Ising model on the two-sublattice honeycomb lattice, with J₁, J₂, J₂′, W and h

The infinite two-sublattice honeycomb lattice consists of the integer points (x, y) with x − y ≡ 1 (type A) or 2 (type B) mod 3, with metric R² = x² + xy + y². Each site has a spin σ = ±1, and H = Σ J σᵢσⱼ + Σ W σᵢσⱼσₖ − Σ h σᵢ, counting each pair once, with couplings labelled by symmetry class. W acts on every image of the triangle (1,0), (0,1), (0,2) (3/2 per site).

class | R² | example | pairs per site
1 | 1 | (1,0) to (0,1), A–B | 3/2
2 | 3 | (1,0) to (0,2), A–A | 3/2
2′ | 3 | (2,0) to (0,1), B–B | 3/2

Bound the ground-state energy per site, E₀, for (J₁, J₂, J₂′, W, h) = (3, 2, 1, −1, 13), (8, 3, 2, −1, 13) and (6, 4, 5, 3, 8).

With spatial averages M = ⟨σ⟩, C = ⟨σᵢσⱼ⟩ and T = ⟨σᵢσⱼσₖ⟩, the energy per site is E = (3/2)J₁C₁ + (3/2)J₂C₂ + (3/2)J₂′C₂′ + (3/2)WT − (1/2)hM_A − (1/2)hM_B. An inequality that holds in every state of a small cluster can be averaged over all the cluster's symmetry images. That makes it a linear constraint on these moments in any configuration, periodic or not. Below, a, b, c, … are the values on a cluster's sites, in order, and brackets give the classes of their pairs. Each step adds a constraint that the last optimum violates, and minimizes E again. The steps were picked from a wider search, with the final certificate known.

For (3, 2, 1, −1, 13), E = −(13/2)M_A − (13/2)M_B + (9/2)C₁ + 3C₂ + (3/2)C₂′ − (3/2)T. Term by term, E ≥ −47/2 at the moments (M_A, M_B, C₁, C₂, C₂′, T) = (1, 1, −1, −1, −1, 1).
On the pair a (1,0), b (0,1) [types AB; in class 1], L₁ = ⟨(1−a)(1−b)⟩ = 1 − M_A − M_B + C₁ ≥ 0. It was −2 at the last optimum; now linear programming gives E ≥ −29/2 at (1, 1, 1, −1, −1, 1).
On (1,0), (0,2) [types AA; in class 2], L₂ = ⟨(1−a)(1−b)⟩ = 1 − 2M_A + C₂ ≥ 0. It was −2; now E ≥ −25/2 at (0, 1, 0, −1, −1, 1).
On (2,0), (0,1) [types BB; in class 2′], L₃ = ⟨(1−a)(1−b)⟩ = 1 − 2M_B + C₂′ ≥ 0. It was −2; now E ≥ −21/2 at (0, 0, −1, −1, −1, 1).
On the equilateral triangle a (1,0), b (−1,1), c (0,2) [types AAA; all pairs in class 2], ⟨(a+b+c)²⟩ = 3 + 6C₂ ≥ 1, as the sum is odd, so L₄ = 1 + 3C₂ ≥ 0. It was −2; now E ≥ −55/6 at (1/3, 0, −2/3, −1/3, −1, 1).
On (1,−1), (2,0), (0,1) [types BBB; all pairs in class 2′], (a+b+c)² ≥ 1 gives L₅ = 1 + 3C₂′ ≥ 0. It was −2; now E ≥ −53/6 at (1/3, 1/3, −1/3, −1/3, −1/3, 1).
On (1,0), (0,1), (0,2) [types ABA; ab, bc in class 1; ac in 2; abc in T], L₆ = ⟨(1−a)(1−b)(1−c)⟩ = 1 − 2M_A − M_B + 2C₁ + C₂ − T ≥ 0. It was −2; now E ≥ −37/6 at (1/3, 1, 1/3, −1/3, 1, −1/3).
The certificate is E + 37/6 = (3/2)L₁ + L₂ + (3/2)L₃ + (1/6)L₄ + (3/2)L₆ + (1/2)(1 − M_B), in which no term is negative. From above, a search of periodic cells suggests σ = −1 only at (1,0), with periods (3,0), (0,3) (6-site √3×√3 cell). Per cell 3 of 9, 6 of 9 and 0 of 9 pairs are antiparallel, which matches the optimum, so E₀ = −37/6.
Relative to the ordering energy (a uniformly random configuration’s energy minus this one’s), 37/6, the gap went 281%, 135%, 103%, 70%, 49%, 43%, 0, and dropping one constraint reopens it to 14% (L₁), 22% (L₂), 32% (L₃), 5.4% (L₄) or 43% (L₆). For general couplings the multipliers are (3J₁ + 6W)/2 on L₁, (h − 3J₁)/4 on L₂, 3J₂′/2 on L₃, (3J₁ + 6J₂ + 6W − h)/12 on L₄, −3W/2 on L₆ and (h − 3J₁ − 6J₂′ − 3W)/2 on (1 − M_B). Varying h alone, the proof holds for 12 ≤ h ≤ 15. Above 15 the structure is beaten by σ = +1 everywhere, with moments (1, 1, 1, 1, 1, 1).

For (8, 3, 2, −1, 13), E = −(13/2)M_A − (13/2)M_B + 12C₁ + (9/2)C₂ + 3C₂′ − (3/2)T. With L₁ to L₆, E ≥ −13 at (−1/3, 1/3, −1, −1/3, −1/3, −1).
On (1,0), (0,1), (0,2) [types ABA; ab, bc in 1; ac in 2], (a+b+c)² ≥ 1 gives L₇ = 1 + 2C₁ + C₂ ≥ 0. It was −4/3; now E ≥ −28/3 at (1/3, 1/3, −1/3, −1/3, −1/3, −1).
On the centred triangle a (1,−1), b (1,0), c (2,0), d (0,1) [types BABB; ab, bc, bd in 1; ac, ad, cd in 2′], ⟨(a+b+c+d−1)²⟩ = 5 − 2M_A − 6M_B + 6C₁ + 6C₂′ ≥ 1, so L₈ = 2 − M_A − 3M_B + 3C₁ + 3C₂′ ≥ 0. It was −4/3; now E ≥ −8 at (1/3, 1/3, −1/3, −1/3, 1/9, −1).
On the centred triangle a (1,0), b (−1,1), c (0,1), d (0,2) [types AABA; ac, bc, cd in 1; ab, ad, bd in 2], ⟨(a+b+c+d−1)²⟩ = 5 − 6M_A − 2M_B + 6C₁ + 6C₂ ≥ 1, so L₉ = 2 − 3M_A − M_B + 3C₁ + 3C₂ ≥ 0. It was −4/3; now E ≥ −53/7 at (−1/7, 5/7, −3/7, −1/7, 3/7, −3/7).
The certificate is E + 53/7 = (39/28)L₁ + (3/14)L₃ + (3/2)L₆ + (51/28)L₇ + (13/14)L₈ + (11/28)L₉. Take σ = −1 only where 4x − y ≡ 1, 4, 7, 14, 16 mod 21 (14-site √7×√7 cell). Per cell 15 of 21, 12 of 21 and 6 of 21 pairs are antiparallel, which matches the optimum, so E₀ = −53/7.
Relative to the ordering energy, 53/7, the gap went 72%, 23%, 5.7%, 0, and dropping one constraint reopens it to 12% (L₁), 1.3% (L₃), 32% (L₆), 32% (L₇), 22% (L₈) or 5.7% (L₉). The simpler choice of σ = −1 only where x + y ≡ 0 mod 2 (4-site cell) has moments (0, 0, −1/3, −1/3, −1/3, 0), so the certificate's nonzero terms are L₁ = 2/3 and L₃ = 2/3, and it lies (39/28)·(2/3) + (3/14)·(2/3) = 15/14 above the lower bound.

For (6, 4, 5, 3, 8), E = −4M_A − 4M_B + 9C₁ + 6C₂ + (15/2)C₂′ + (9/2)T. With L₁ to L₉, E ≥ −12 at (0, 0, −1/3, −1/3, −1/3, −1).
On the centred triangle a (1,0), b (−1,1), c (0,1), d (0,2) [types AABA; ab, ad, bd in class 2; abc, acd, bcd in T], ⟨(1−a)(1−b)(1+c)(1−d) + (1+a)(1+b)(1+c)(1+d)⟩ = 2 + 2M_B + 6C₂ + 6T, so L₁₀ = 1 + M_B + 3C₂ + 3T ≥ 0. It was −3; now E ≥ −10 at (1, −1, −1, 1, −1/3, −1).
On (1,0), (2,0), (0,1) [types ABB; ab, ac in 1; bc in 2′], (a+b+c)² ≥ 1 gives L₁₁ = 1 + 2C₁ + C₂′ ≥ 0. It was −4/3; now E ≥ −8 at (3/5, −1/5, −1/3, 1/5, −1/3, −7/15).
The certificate is E + 8 = (3/4)L₂ + (1/4)L₅ + (7/4)L₈ + (1/4)L₉ + (3/2)L₁₀ + (3/2)L₁₁. Take σ = −1 only where 4x − y ≡ 1, 8, 11, 14 mod 15 (10-site cell). Per cell 10 of 15, 6 of 15 and 10 of 15 pairs are antiparallel, which matches the optimum, so E₀ = −8.
Relative to the ordering energy, 8, the gap went 50%, 25%, 0, and dropping one constraint reopens it to 4.2% (L₂), 4.9% (L₅), 25% (L₈), 50% (L₁₀) or 25% (L₁₁). Dropping just L₉ costs nothing. As M_B = −1/5 + (3/10)L₂ + (1/10)L₅ − (3/10)L₈ − (1/10)L₉ + (3/5)L₁₁, any configuration within ε of E₀ has −1/5 − (2/5)ε ≤ M_B ≤ −1/5 + (2/5)ε.

The searches whose results were kept took 0.7 s.